He⁺ in a spherical cavity with a screening cloud: local-energy bounds

In atomic units, H = −½∇² − 2/r + 0.1875 − (1/1024)r² acts in the 3D continuum region r < 8, with ψ = 0 at r = 8. The terms after the first two are the potential of a uniform cloud of charge −1 that fills the ball. Bound E, the lowest level with ℓ = 2, from both sides. Levels are counted within that sector.

Bounds, including intermediate ones, are rounded outwards (lower ones down, upper ones up). Gaps and shortfalls come from the printed numbers.

The terms 0.1875 − (1/1024)r² are at least 0.125. Removing the wall at r = 8 lowers every level, to the Coulomb level n = 2 + 1 = 3, so E ≥ −2²/(2·3²) + 0.125 ≥ −0.09723. A share 0.93 of the kinetic energy holds −2/r above its level n = 3, −(2/9)/0.93. The other 0.07 sees the empty cavity, whose lowest level exceeds 0.2595, so E ≥ 0.07·0.2595 − (2/9)/0.93 + 0.125 ≥ −0.09579. The tangent 2/r ≤ 3/r² + 1/3 turns the empty cavity's Bessel order 5/2 into 1/2. That function's first positive zero exceeds 3.141, so E ≥ 3.141²/128 − 1/3 + 0.125 ≥ −0.1313.

Put r = 8x and write the radial function as r² f(x). On 0 < x < 1,
  Hf = [−x f″ − 6f′ − (32 − 24x + 8x³)f]/(128x).
The boundary condition is f(1) = 0. If f > 0 inside, E lies between the extremes of the local energy e = Hf/f (Barta). For e to stay finite, f needs f′(0) = −(16/3)f(0) (the cusp) and f″(1) = −6f′(1).

For f = a₀ + a₁x + a₂x² + a₃x³ that means 16a₀ + 3a₁ = 0, a₀ + a₁ + a₂ + a₃ = 0 and 3a₁ + 7a₂ + 12a₃ = 0, so f = 15 − 80x + 108x² − 43x³ = (1 − x)(15 − 65x + 43x²). It has a zero between 0 and 1/2, since f(1/2) = −27/8, and gives no bound.

Degree 8 allows:
  f = (1 − x)(39 − 169x + 380x² − 556x³ + 550x⁴ − 354x⁵ + 133x⁶ − 22x⁷) = 39 − 208x + 549x² − 936x³ + 1106x⁴ − 904x⁵ + 487x⁶ − 155x⁷ + 22x⁸,
  f′ = −208 + 1098x − 2808x² + 4424x³ − 4520x⁴ + 2922x⁵ − 1085x⁶ + 176x⁷,
  f″ = 1098 − 5616x + 13272x² − 18080x³ + 14610x⁴ − 6510x⁵ + 1232x⁶,
  128x·Hf = −94x − 96x² + 3000x³ − 10992x⁴ + 18938x⁵ − 16772x⁶ + 5512x⁷ + 2808x⁸ − 3368x⁹ + 1240x¹⁰ − 176x¹¹,
  e = (−47 − 95x + 1405x² − 4091x³ + 5378x⁴ − 3008x⁵ − 252x⁶ + 1152x⁷ − 532x⁸ + 88x⁹)/(2496 − 10816x + 24320x² − 35584x³ + 35200x⁴ − 22656x⁵ + 8512x⁶ − 1408x⁷).
Expand both polynomials in x^j(1 − x)^(9 − j):
j | numerator | denominator | ratio
0 | −47 | 2496 | −0.0188
1 | −518 | 11648 | −0.0445
2 | −1047 | 27648 | −0.0379
3 | −864 | 41472 | −0.0208
4 | −905 | 41216 | −0.0220
5 | −880 | 28160 | −0.0313
6 | −417 | 13376 | −0.0312
7 | −84 | 4160 | −0.0202
8 | −20 | 768 | −0.0260
9 | −2 | 64 | −0.0313
The denominators are positive, so f has no other zero and e is a weighted mean of the ratios. Rows 1 and 0 prove −0.0445 ≤ E ≤ −0.0188. Subdivision sharpens that to −0.0330 ≤ E ≤ −0.0188, with e least near x = 0.24.

The next level in the sector is Δ ≈ 0.300 higher. Polynomials fitted to flatten e about a numerical solution's energy, checked exactly, give:
degree | lower | upper | gap/Δ | seconds
5 | −0.15 | 0.14 | 0.97 | 0.008
7 | −0.040 | −0.017 | 0.077 | 0.009
9 | −0.02868 | −0.02816 | 0.0017 | 0.01
11 | −0.0284281 | −0.0284225 | 1.9e-5 | 0.02
14 | −0.0284252885 | −0.0284252834 | 1.7e-8 | 0.03

At E ≈ −0.02843 the eigenfunction's series begins 1 − 5.33x + 14.2x² − 25.0x³ + 32.9x⁴ − 34.0x⁵, and f/39 begins 1 − 5.33x + 14.1x² − 24x³ + 28.4x⁴ − 23.2x⁵. The printed f of degree 8 has ⟨r⟩ ≈ 4.308, against 4.293 for the eigenfunction (both uncertified). Its bounds are 0.047 Δ apart, while its mean energy is only 3.6e-5 Δ above E (from unrounded values). The comparison bounds fall short of the best upper bound by 0.23 Δ (free atom), 0.22 Δ (shared kinetic energy) and 0.34 Δ (inverse-square tangent).

The sector's lowest level of H + gr² is concave in g, with slope ⟨r²⟩. Local-energy bounds put it above −0.0264243 at g = 0.0001, above −0.0304346 at g = −0.0001 and below −0.0284252 at g = 0. The two chords give 20.009 ≤ ⟨r²⟩ ≤ 20.094.